A waveguide of width 3 with two bulges

x | 0 | 6 | 12 | 13 | 16 | 20 | 24 | 27 | 28 | 30
ceiling | 3 | 3 | 3 | 5 | 1 | 2 | 2 | 2 | 0 | −1
floor | 0 | 1 | 0 | −1 | −3 | −2 | −3 | −3 | −4 | −4

Two hard walls run straight between these heights, and level beyond them. Bound the eigenvalues λₙ of −∇² below the continuum.

Bounds are rounded outwards (lower ones down, upper ones up), and all levels with the potential V are rounded down. Gaps and percentages come from the printed numbers.

The continuum's edge is π²/9 = 1.096623. A cross-section of width w costs at least V = π²/w², so the lowest level of −f″ + Vf is a lower bound. Trial states f(x) times the local transverse ground state instead see W = V + (π²(a² + ab + b²)/3 + (a − b)²/4)/w², where a and b are the floor's and ceiling's slopes. So every level of −f″ + Wf is an upper bound (Born–Huang).

x | w | a, b | Ww²
0 to 6 | 3 to 2 | 1/6, 0 | 109π²/108 + 1/144 = 9.968
6 to 12 | 2 to 3 | −1/6, 0 | 109π²/108 + 1/144 = 9.968
12 to 13 | 3 to 6 | −1, 2 | 2π² + 9/4 = 21.99
13 to 16 | 6 to 4 | −2/3, −4/3 | 55π²/27 + 1/9 = 20.22
16 to 20 | 4 | 1/4, 1/4 | 17π²/16 = 10.49
20 to 24 | 4 to 5 | −1/4, 0 | 49π²/48 + 1/64 = 10.09
24 to 27 | 5 | 0, 0 | π² = 9.870
27 to 28 | 5 to 4 | −1, −2 | 10π²/3 + 1/4 = 33.15
28 to 30 | 4 to 3 | 0, −1/2 | 13π²/12 + 1/16 = 10.75

At the energy edge − κ², the solution that decays on the left starts with f′/f = κ. By Sturm, a level lies lower exactly if f has a node or ends with f′/f < −κ. In unit steps, integrate with each step's least V at κ = 0.79, and with its largest W at κ = 0.72. The integration carries unrounded values.

to x | w there | least V | f′/f | largest W | f′/f
1 | 17/6 | 1.097 | 0.790 | 1.242 | 0.795
2 | 8/3 | 1.229 | 0.855 | 1.402 | 0.888
3 | 5/2 | 1.388 | 0.941 | 1.595 | 0.991
4 | 7/3 | 1.579 | 1.038 | 1.831 | 1.105
5 | 13/6 | 1.813 | 1.145 | 2.123 | 1.231
6 | 2 | 2.102 | 1.266 | 2.492 | 1.373
7 | 13/6 | 2.102 | 1.276 | 2.492 | 1.383
8 | 7/3 | 1.813 | 1.169 | 2.123 | 1.254
9 | 5/2 | 1.579 | 1.066 | 1.831 | 1.133
10 | 8/3 | 1.388 | 0.972 | 1.595 | 1.024
11 | 17/6 | 1.229 | 0.887 | 1.402 | 0.925
12 | 3 | 1.097 | 0.809 | 1.242 | 0.835
13 | 6 | 0.274 | 0.319 | 2.443 | 1.323
14 | 16/3 | 0.274 | 0.080 | 0.711 | 0.640
15 | 14/3 | 0.347 | −0.048 | 0.928 | 0.606
16 | 4 | 0.453 | −0.070 | 1.263 | 0.780
17 | 4 | 0.617 | 0.072 | 0.655 | 0.486
18 | 4 | 0.617 | 0.196 | 0.655 | 0.381
19 | 4 | 0.617 | 0.281 | 0.655 | 0.333
20 | 4 | 0.617 | 0.330 | 0.655 | 0.308
21 | 17/4 | 0.546 | 0.304 | 0.631 | 0.276
22 | 9/2 | 0.487 | 0.245 | 0.559 | 0.201
23 | 19/4 | 0.437 | 0.168 | 0.498 | 0.098
24 | 5 | 0.395 | 0.075 | 0.447 | −0.035
25 | 5 | 0.395 | −0.004 | 0.395 | −0.240
26 | 5 | 0.395 | −0.085 | 0.395 | −0.585
27 | 5 | 0.395 | −0.180 | 0.395 | −2.071
28 | 4 | 0.395 | −0.319 | 2.072 | node
29 | 7/2 | 0.617 | −0.260 | 0.878 | –
30 | 3 | 0.806 | 0.053 | 1.195 | –

The first ends above −0.79 with no node, so no level is below 0.4725. The second has a node, so λ₁ ≤ 0.5783. These and finer steps give these levels, where with V only the first is a bound:

step | levels with V | with W
1 | 0.4817, 0.5251, 0.6872, 0.8658, 1.0555 | 0.5650, 0.7876, 1.0233
1/4 | 0.4954, 0.5650, 0.7134, 0.8961, 1.08921 | 0.5482, 0.7710, 0.9681
1/32 | 0.4997, 0.5790, 0.7224, 0.9068, 1.096296 | 0.5439, 0.7656, 0.9484

Cutting off a lead 1.5 widths down with a Robin wall of coefficient κ leaves a tail that costs at least its threshold minus κ². So λₙ is at least the smaller of that and the cut region's n-th level, which finite elements bound by Lehmann–Goerisch. The same functions, with tails that decay at the rate κ, give upper bounds. Binding is the edge minus the upper bound.

n | κ | lower | upper | binding/edge | gap/binding
1 | 0.7504 | 0.533309 | 0.533310 | 51.4% | 0.00018%
2 | 0.61 | 0.724358 | 0.724363 | 33.9% | 0.0013%
3 | 0.4965 | 0.849999 | 0.850008 | 22.5% | 0.0036%
4 | 0.3194 | 0.994509 | 0.994522 | 9.31% | 0.013%

Neumann cuts at x = 0 and 30 leave level 5 at or above 1.110, so exactly four levels lie below the edge. Of the binding energies of the first four, in steps of 1/32, V gives 106%, 139%, 152% and 186%, and W gives 98%, 89%, 60% and nothing. The stepped V also has one spurious level.